Casimir inequalities for the spin-1 Heisenberg J₁–J₂ chain

Each site n ∈ ℤ has a spin Sₙ of length 1 (ħ = 1), and

H = Σₙ [2 Sₙ·Sₙ₊₁ + Sₙ·Sₙ₊₂].

Bound the ground-state energy per site, e, in exact rationals by adding angular momenta.

Bounds and percentage ranges are rounded outwards (lower ends down, upper ends up). The gap and percentages come from the printed bounds.

Averaged over n, let x = ⟨Sₙ·Sₙ₊₁⟩ and y = ⟨Sₙ·Sₙ₊₂⟩, so that e = 2x + y. A block here is two groups of spins, with one coupling inside each and one between them. The pairs in a group of total length A add up to [A(A + 1) − Σs(s + 1)]/2, and groups of lengths A ≥ B have a scalar product in [−B(A + 1), AB]. A block's lowest level is a linear inequality on the means, and a linear program combines these.

Single bonds give x ≥ −2 and y ≥ −2, so e ≥ −4 − 2 = −6.

Blocks of three spins:
- (S₁ + S₂ + S₃)² ≥ 0 puts its three pairs' sum at or above (0 − 3×2)/2, so 2x + y ≥ −3 (the last optimum had −6).
Then e = (2x + y) ≥ −3. An optimal point is x = −1, y = −1.

Blocks of four spins:
- With S₂ + S₃ of length 0, 1 or 2, (S₁ + S₄)·(S₂ + S₃) + 3 S₂·S₃ is at least 0 − 6 = −6, −3 − 3 = −6 or −6 + 3 = −3, so 5x + 2y ≥ −6 (was −7).
- With S₂ + S₃ of length 0, 1 or 2, 2 (S₁ + S₄)·(S₂ + S₃) + 3 S₂·S₃ is at least 0 − 6 = −6, −6 − 3 = −9 or −12 + 3 = −9, so 7x + 4y ≥ −9 (was −11).
Then e = (1/6)(5x + 2y) + (1/6)(7x + 4y) ≥ −1 − 3/2 = −5/2 = −2.5. An optimal point is x = −1, y = −1/2. Such blocks of five or six gain nothing in x and y alone.

All two-group blocks of up to six among seven consecutive spins, with 6 unknowns, stay at −5/2.

From above, take products of blocks in which two groups at full length are coupled to their least total spin. The projection theorem gives the moments, and a bond between blocks has their product. Periods of 1, 2, 3, 4 and 6 sites were searched.
- Single spins, repeated every two sites: point S₁ up and S₂ down. Then x = −1 and y = 1, so e ≤ −1.
- Pairs, repeated every two sites: couple S₁ with S₂ to a singlet, so that ⟨S₁·S₂⟩ = −2. Then x = (−2 + 0)/2 = −1 and y = 0, so e ≤ −2.
- Up to four spins: nothing lower was found.

Numerically, weighted clusters of 8 spins certify e ≥ −2.299 (1 s), and a matrix-product state of bond dimension 32 certifies e ≤ −2.282 (0.4 s). The gap between the rational bounds −5/2 and −2 is 0.500, about 22% of |e| ≈ 2.282. By the numerical bounds, the rational lower bound's own error is 40 to 44% of that gap.

The matrix-product state has x = −1.176 and y = 0.070 (uncertified). Its excess over −5/2 is the sum of each inequality's slack times its multiplier:

inequality | slack | multiplier | product
5x + 2y ≥ −6 | 0.260 | 1/6 | 0.043
7x + 4y ≥ −9 | 1.048 | 1/6 | 0.175

These products, from the rounded means, add up to 0.218.

With coupling J on the y bonds, e = 2x + Jy. Other blocks then matter too:
- S₂·(S₁ + S₃) ≥ −1×(2 + 1), so x ≥ −3/2.
- With S₁ + S₃ of length 0, 1 or 2, 2 S₂·(S₁ + S₃) + S₁·S₃ is at least 0 − 2 = −2, −4 − 1 = −5 or −6 + 1 = −5, so 4x + y ≥ −5.
- S₃·(S₁ + S₅) ≥ −1×(2 + 1), so y ≥ −3/2.

J | optimal x, y | e ≥
0 to 1/2 | −3/2, 1 | −3 + J
1/2 to 4/5 | −4/3, 1/3 | −8/3 + (1/3)J
4/5 to 8/7 | −1, −1/2 | −2 − (1/2)J
8/7 to 8 | −3/7, −3/2 | −6/7 − (3/2)J